A one-dimensional cluster ABC with contact forces

The real line holds one particle A of mass 1, one particle B of mass 1 and a fixed centre C. H = Σpᵢ²/2mᵢ + Σgᵢⱼδ(xᵢ − xⱼ) over three pairs (ħ = 1), where g(AB) = −1, g(AC) = −2 and g(BC) = −1. Is ABC stable, and where is the bottom E of its spectrum?

Decimal bounds, including those on the margin of stability, are rounded outwards (lower ones down, upper ones up). Percentages come from the printed bounds.

A pair of reduced mass μ has the cusp exp(−κ|x|), with κ = −μg: κ(AB) = 1 × 1/2 = 1/2, κ(AC) = 2 × 1 = 2 and κ(BC) = 1 × 1 = 1. So AB is bound at −½ × 1/2 × 1 = −1/4, AC is bound at −½ × 2 × 2 = −2 and BC is bound at −½ × 1 × 1 = −1/2.

Share each particle's kinetic energy equally among its attractive pairs (two for A, two for B), which then have reduced masses μ(AB) = 1, μ(AC) = 2 and μ(BC) = 2. That gives E ≥ −Σμg²/2 = −11/2 = −5.5000.

Barta: E is at least the least Hψ/ψ of any positive ψ. The product ψ of the three cusps cancels every δ, and decays in each gap at the rate a = Σκ of the pairs spanning it. With vᵢ = −∂ᵢ ln ψ/mᵢ, the three orderings up to reflection have
ordering | a | v | Hψ/ψ = −Σ½mv² | probability
ABC | 5/2, 3 | −5/2, −1/2, 0 | −25/8 − 1/8 = −13/4 | 3/14
ACB | 5/2, 3/2 | −5/2, 0, 3/2 | −25/8 − 9/8 = −17/4 | 3/7
BAC | 3/2, 3 | −3/2, −3/2, 0 | −9/8 − 9/8 = −9/4 | 5/14
The least value, in ACB, proves E ≥ −17/4 = −4.2500. The probabilities go as 1/Πa, and averaging gives E ≤ −93/28 ≤ −3.3214.

The v need not be a gradient. Squaring ∂ᵢ + mᵢvᵢ proves E ≥ −max Σ½mv² whenever the separation speeds of two neighbours, before and after their exchange, add up to at least −2g: 2 for AB, 4 for AC and 2 for BC. The centre C keeps v = 0. The optimum rounds to this, with v reversed and negated in mirror images.
ordering | v | Σ½mv²
ABC | −2.53, −0.61, 0 | 3.3865
ACB | −2.2, 0, 1.39 | 3.38605
BAC | −1.88, −1.8, 0 | 3.3872
In ACB, for instance, AC has 2.2 + 1.8 = 4 with CAB and CB has 1.39 + 0.61 = 2 with ABC. Hence E ≥ −3.3872.

For an upper bound, let the rate in a gap depend freely on the two groups that it separates: a = 2.4 for A–BC, 1.5 for B–AC and 3.2 for C–AB.
ordering | probability | v | Σ½mv² | contacts Σga
ABC | 0.2113 | −2.4, −0.8, 0 | 3.200 | −2.4 − 3.2 = −5.6
ACB | 0.4507 | −2.4, 0, 1.5 | 4.005 | −4.8 − 1.5 = −6.3
BAC | 0.3380 | −1.5, −1.7, 0 | 2.570 | −1.5 − 6.4 = −7.9
The unrounded entries give E ≤ −3.3430, and sums of 3, 8 and 24 such functions give −3.3502, −3.3602 and −3.3618 (0.36 s).

Against E ≤ −3.3618, relative gaps are 64% for shared kinetic energy, 26% for Barta and 0.73% for the unrounded v, whose bound is −3.3865 (4 ms). Uncertified, the optimum's multipliers (and the trial state) give probability 0.490 (0.468) to ACB, 0.293 (0.318) to BAC and 0.217 (0.214) to ABC, while ⟨δ⟩ is 1.10 (1.06) for AB, 2.15 (2.14) for AC and 1.36 (1.38) for BC.

Thresholds are −2 for B + AC, −1/2 for A + BC and −1/4 for C + AB. So ABC is stable, by at least 1.3618 and at most 1.3865, against B + AC.